Quantum Max Cut on a graph with 9 vertices and 16 edges

On 9 qubits, hᵢⱼ = (1 − SWAPᵢⱼ)/2 projects on a singlet. Bound the top eigenvalue λ of Σ hᵢⱼ over the 16 edges 1–2, 1–4, 2–3, 2–4, 2–9, 3–4, 3–5, 4–5, 4–7, 5–6, 5–9, 6–7, 6–9, 7–8, 7–9, 8–9.

Bounds are rounded outwards (lower ones down, upper ones up). Percentages come from the printed bounds, and the share of λ that the matching achieves is rounded down.

Any state's score bounds λ from below. A maximum cut, {1,3,4,6,8,9} | {2,5,7}, misses 1–4, 3–4, 6–9, 8–9, and scores 12/2 as a product state. Singlets on the matching 2–9, 3–4, 5–6, 7–8 leave 1/4 on the other edges, and score 4 + 12/4 = 7.

From above, a star of d edges has Σh ≤ (d+1)/2, so the positive parts of 2⟨h⟩ − 1 form a fractional matching. Its dual, yᵢ + yⱼ ≥ 1 with y = 1/2 on every vertex, gives λ ≤ (16 + 4.5)/2 = 10.25.

Squares of Hermitian operators are nonnegative, and expand by h² = h and {hᵢⱼ, hᵢₖ} = (hᵢⱼ + hᵢₖ − hⱼₖ)/2. Images are under (1 8)(2 7)(3 6)(4 9).
  (10 − 3h₁₂ − 6h₂₃ − 2h₂₄ − 5h₂₉)² = 100 − 31.5h₁₂ − 54h₂₃ − 22h₂₄ − 47.5h₂₉ − 9h₁₃ − 3h₁₄ − 7.5h₁₉ − 6h₃₄ − 15h₃₉ − 5h₄₉, weight 4, 2 images
  (6 − 4h₂₃ − 2h₃₄ − 3h₃₅)² = 36 − 22h₂₃ − 13h₃₄ − 18h₃₅ − 4h₂₄ − 6h₂₅ − 3h₄₅, weight 4, 2 images
  (9 − 5(h₁₄ + h₄₇) − (h₂₄ + h₃₄) − 3h₄₅)² = 81 − 40(h₁₄ + h₄₇) − 10(h₂₄ + h₃₄) − 27h₄₅ − 2.5(h₁₂ + h₁₃ + h₂₇ + h₃₇) − 7.5(h₁₅ + h₅₇) − 12.5h₁₇ − 0.5h₂₃ − 1.5(h₂₅ + h₃₅), weight 3, 2 images
  (4 − 2(h₃₅ + h₅₆) − (h₄₅ + h₅₉))² = 16 − 8(h₃₅ + h₅₆) − 4.5(h₄₅ + h₅₉) − (h₃₄ + h₃₉ + h₄₆ + h₆₉) − 2h₃₆ − 0.5h₄₉, weight 4
  (3 − 2(h₁₂ + h₁₄ + h₂₄))² = 9 − 6(h₁₂ + h₁₄ + h₂₄), weight 29, 2 images
  (3 − 2(h₃₄ + h₃₅ + h₄₅))² = 9 − 6(h₃₄ + h₃₅ + h₄₅), weight 33, 2 images
The weighted sum is ≥ 0, with constant 2×4×100 + 2×4×36 + 2×3×81 + 4×16 + 2×29×9 + 2×33×9 = 2754. Dropping non-edges, each coefficient of −h should reach 308:
  1–2, 7–8: 4×31.5 + 3×2.5 + 29×6 = 307.5, short by 0.5 each
  1–4, 8–9: 4×3 + 3×40 + 29×6 = 306, short by 2 each
  2–3, 6–7: 4×54 + 4×22 + 3×0.5 = 305.5, short by 2.5 each
  2–4, 7–9: 4×22 + 4×4 + 3×10 + 29×6 = 308
  2–9, 4–7: 4×47.5 + 3×40 = 310
  3–4, 6–9: 4×6 + 4×13 + 3×10 + 4×1 + 33×6 = 308
  3–5, 5–6: 4×18 + 3×1.5 + 4×8 + 33×6 = 306.5, short by 1.5 each
  4–5, 5–9: 4×3 + 3×27 + 4×4.5 + 33×6 = 309
Since h ≤ 1, λ ≤ (2754 + 13)/308 < 8.9838.

Diagonalization certifies 8.13810 ≤ λ ≤ 8.13811. Measured from the lower end, the stars are 26% off and these squares 10%. At level k of a hierarchy, a semidefinite program finds the best sum of squares of degree-k polynomials in Paulis or swaps:
  Pauli level 1 (20 moments): λ ≤ 11.2874, 39% off
  swap level 1 (218 moments): λ ≤ 8.4451, 3.8% off
  Pauli level 2 (218 moments, 0.1 s): λ ≤ 8.3414, 2.5% off
  swap level 1 plus products of two edges (736 moments, 1 s): λ ≤ 8.13811, <0.001% off

Uncertified ⟨h⟩ at swap level 1 (in brackets, the top eigenstate), for one edge of each symmetry class: 0.54 (0.41) on 1–2, 0.68 (0.76) on 1–4, 0.73 (0.81) on 2–3, 0.24 (0.24) on 2–4, 0.61 (0.52) on 2–9, 0.34 (0.38) on 3–4, 0.59 (0.45) on 3–5, 0.51 (0.50) on 4–5. The relaxation puts 12.217 on the 36 pairs within {1…9}, where a total spin ≥ 1/2 allows (9 − 1)(9 + 3)/8 = 12. That constraint alone gives 8.4190, closing 9% of the gap.

Total spin 9/2 scores 0. For each lower total spin S, the top eigenvalue, and its bound from swap level 1 with ⟨hS²⟩ = S(S+1)⟨h⟩ imposed:
  S = 7/2, irrep [8,1], dimension 9 − 1 = 8: x/2 ≈ 3.516, where x⁴ − 18x³ + 115x² − 306x + 279 = 0; bound 3.517
  S = 5/2, irrep [7,2], dimension 36 − 9 = 27: 6.162; bound 6.222
  S = 3/2, irrep [6,3], dimension 84 − 36 = 48: 7.594; bound 7.757
  S = 1/2, irrep [5,4], dimension 126 − 84 = 42: 8.138; bound 8.386
Only S = 1/2 has a bound reaching λ.

By the printed squares alone, the matching achieves 7/8.9838 ≥ 77.9% of λ.